Eight spin-½ electrons on Haldane's sphere at 2l = 12 with gate-screened repulsion in the n = 1 level, total spin 0

N = 8 spin-½ electrons share the 13 orbitals of one Landau level on a sphere, a finite shell with l = 6. That is one flux quantum above the value 2l = (3/2) N − 1 of the singlet ν = 2/3 state. With n_m the number of pairs of angular momentum 2l − m (spin triplets for odd m, singlets otherwise), and Haldane's pseudopotentials V_m as coefficients,
H = 0.643 n₀ + 0.4225 n₁ + 0.4975 n₂ + 0.3253 n₃ + 0.2645 n₄ + 0.2297 n₅ + 0.2069 n₆ + 0.191 n₇ + 0.1797 n₈ + 0.1716 n₉ + 0.1661 n₁₀ + 0.1625 n₁₁ + 0.1608 n₁₂.
These are the rounded values for 1/r − 1/√(r² + 100) (in units of e²/εℓ) in the n = 1 Landau level, with r the chord in magnetic lengths ℓ and radius √5. There is no neutralizing background. Bound the lowest energy E with total spin S = 0.

Bounds are rounded outwards (lower ones down, upper ones up), and the certificate's constant down. Gaps come from the printed numbers.

The 13 numbers n_m ≥ 0 sum to 28, of which S(S + 1)/2 + 3N(N − 2)/8 = 18 are triplets. Spread evenly over the pair states they give 9.329, the mean energy of all 143,143 states with S = S_z = 0. The best S = 0 vector in 21,773 occupation states (4 s) gives E ≤ 8.027. Gaps to the upper bound are given as shares of the 1.302 gained below that mean.

Minimizing ⟨H⟩ over mean n_m, under conditions that every state obeys, bounds E from below. The rank-k density multipole has the square G_k = 8 + 2 Σ R_k(m) n_m ≥ 0, where the 6j symbol in R_k(m) = 13(−1)^m{6 6 12−m; 6 6 k} makes it a polynomial in x = (12 − m)(13 − m)/84 − 1: R₁ = x, R₂ = (84 x² + x − 28)/55. The spin density gives G′_k = 24 + 2 (Σ_triplet − 3 Σ_singlet) R_k n_m ≥ 0.
With G₁ alone, the minimum 7.510 has n₁ = 72/19, n₄ = 10 and n₅ = 270/19, where R₁ ≈ 0.571, −0.143, −0.333 and G₁ = 0.
With G₁ and G₂ alone, the minimum 7.736 has n₁ ≈ 8.12, n₅ ≈ 9.88, n₆ = 680/73 and n₁₂ = 50/73, where R₂ ≈ 0, −0.345, −0.136, 1.000 and G₁ = G₂ = 0.
With G₁, …, G₄ alone, the minimum 7.739 has n₁ ≈ 7.93, n₄ ≈ 0.930, n₅ ≈ 10.07, n₆ ≈ 8.05 and n₁₂ ≈ 1.02, where R₄ ≈ −0.485, 0.351, 0.065, −0.267, 1.000 and G₁ = G₂ = G₄ = 0.
With G₁, …, G₅ alone, the minimum 7.769 has n₁ ≈ 7.34, n₄ = 94/13, n₅ ≈ 5.33, n₆ ≈ 0.559, n₇ ≈ 5.33 and n₈ ≈ 2.21, where R₅ ≈ −0.370, −0.178, −0.377, −0.172, 0.211, 0.443 and G₁ = G₂ = G₄ = G₅ = 0.
Each row gives the bound, and the multipole that its minimum violates most (relative to its constant term), both from unrounded n_m.
conditions | E ≥ | gap | worst multipole | time
G_k, k ≤ 1 | 7.510 | 40% | G₂ = −11 | 1 ms
G_k, k ≤ 2 | 7.736 | 22% | G₅ = −10 | 1 ms
G_k, k ≤ 3 | 7.736 | 22% | G₅ = −10 | 2 ms
G_k, k ≤ 4 | 7.739 | 22% | G₅ = −11 | 2 ms
G_k, k ≤ 5 | 7.769 | 20% | all ≥ 0 | 2 ms
all G_k, G′_k | 7.769 | 20% | all ≥ 0 | 10 ms
Onsager's choice, subtracting the potential's own multipole expansion, gives 7.198 (gap 64%).

A rounded certificate for the full linear program subtracts
0.0992 G₁ + 0.0194 G₂ + 0.0001 G₄ + 0.0044 G₅ − 0.0004 (triplets − 18)
from H, leaving the constant −0.99200 and pair energies ≥ 0.31287. So E ≥ 28·0.31287 − 0.99200 ≥ 7.768. The best trial state's excess of 0.259 over that sits, by unrounded values, in G₂ (31%), n₃ (30%), n₂ (15%), G₅ (7%), n₀ (6%) and n₁₀ (5%), with the other 6% in smaller terms. The unrounded certificate, which isn't printed, proves the stronger 7.769.

For cubic O, O†O + OO† has no three-body part, so it constrains the n_m too. Its positivity for O = a†a†a† (T1: 30 blocks up to 4×4, 60 ms) leaves the bound as it is. Adding O = a†a†a (T2: 36 blocks up to 13×13, 0.2 s) gives 7.870 (gap 12%). In all, 7.870 ≤ E ≤ 8.027, with the lower bound from the run with T2, whose own certificate isn't printed.

The mean n_m for m ≤ 9 at each optimum, and the structure factor from all the unrounded n_m (uncertified):
m | x | spread evenly | linear program | + T1, T2 | best trial
0 | 0.86 | 2.75 | 0 | 0.00 | 0.11
1 | 0.57 | 5.31 | 7.34 | 6.61 | 6.81
2 | 0.31 | 2.31 | 0 | 0.00 | 0.30
3 | 0.07 | 4.38 | 0 | 4.05 | 5.01
4 | −0.14 | 1.87 | 7.23 | 4.03 | 3.49
5 | −0.33 | 3.46 | 5.33 | 4.55 | 2.47
6 | −0.50 | 1.43 | 0.56 | 2.49 | 2.23
7 | −0.64 | 2.54 | 5.33 | 2.41 | 2.30
8 | −0.76 | 0.99 | 2.21 | 2.34 | 2.02
9 | −0.86 | 1.62 | 0 | 0.38 | 1.08
G_k/8 for k = 1, …, 12, linear program: 0, 0, 1.69, 0, 0, 0.26, 0.89, 1.91, 1.20, 0.45, 0.74, 0.99.
+ T1, T2: 0.00, 0.10, 1.17, 0.46, 0.30, 0.38, 0.71, 0.94, 0.85, 0.79, 1.04, 1.23.
Best trial: 0.00, 0.52, 0.57, 0.64, 0.50, 0.35, 0.51, 0.82, 0.98, 0.95, 0.97, 1.21.

The same conditions, spin by spin:
S | E ≥ | E ≤
0 | 7.870 | 8.027
1 | 7.868 | 8.027
2 | 7.868 | 8.001
3 | 7.870 | 7.984
4 | 7.889 | 7.953
No spin is excluded for the ground state. A Zeeman term −B S_z forces S = 4 when B > 0.083.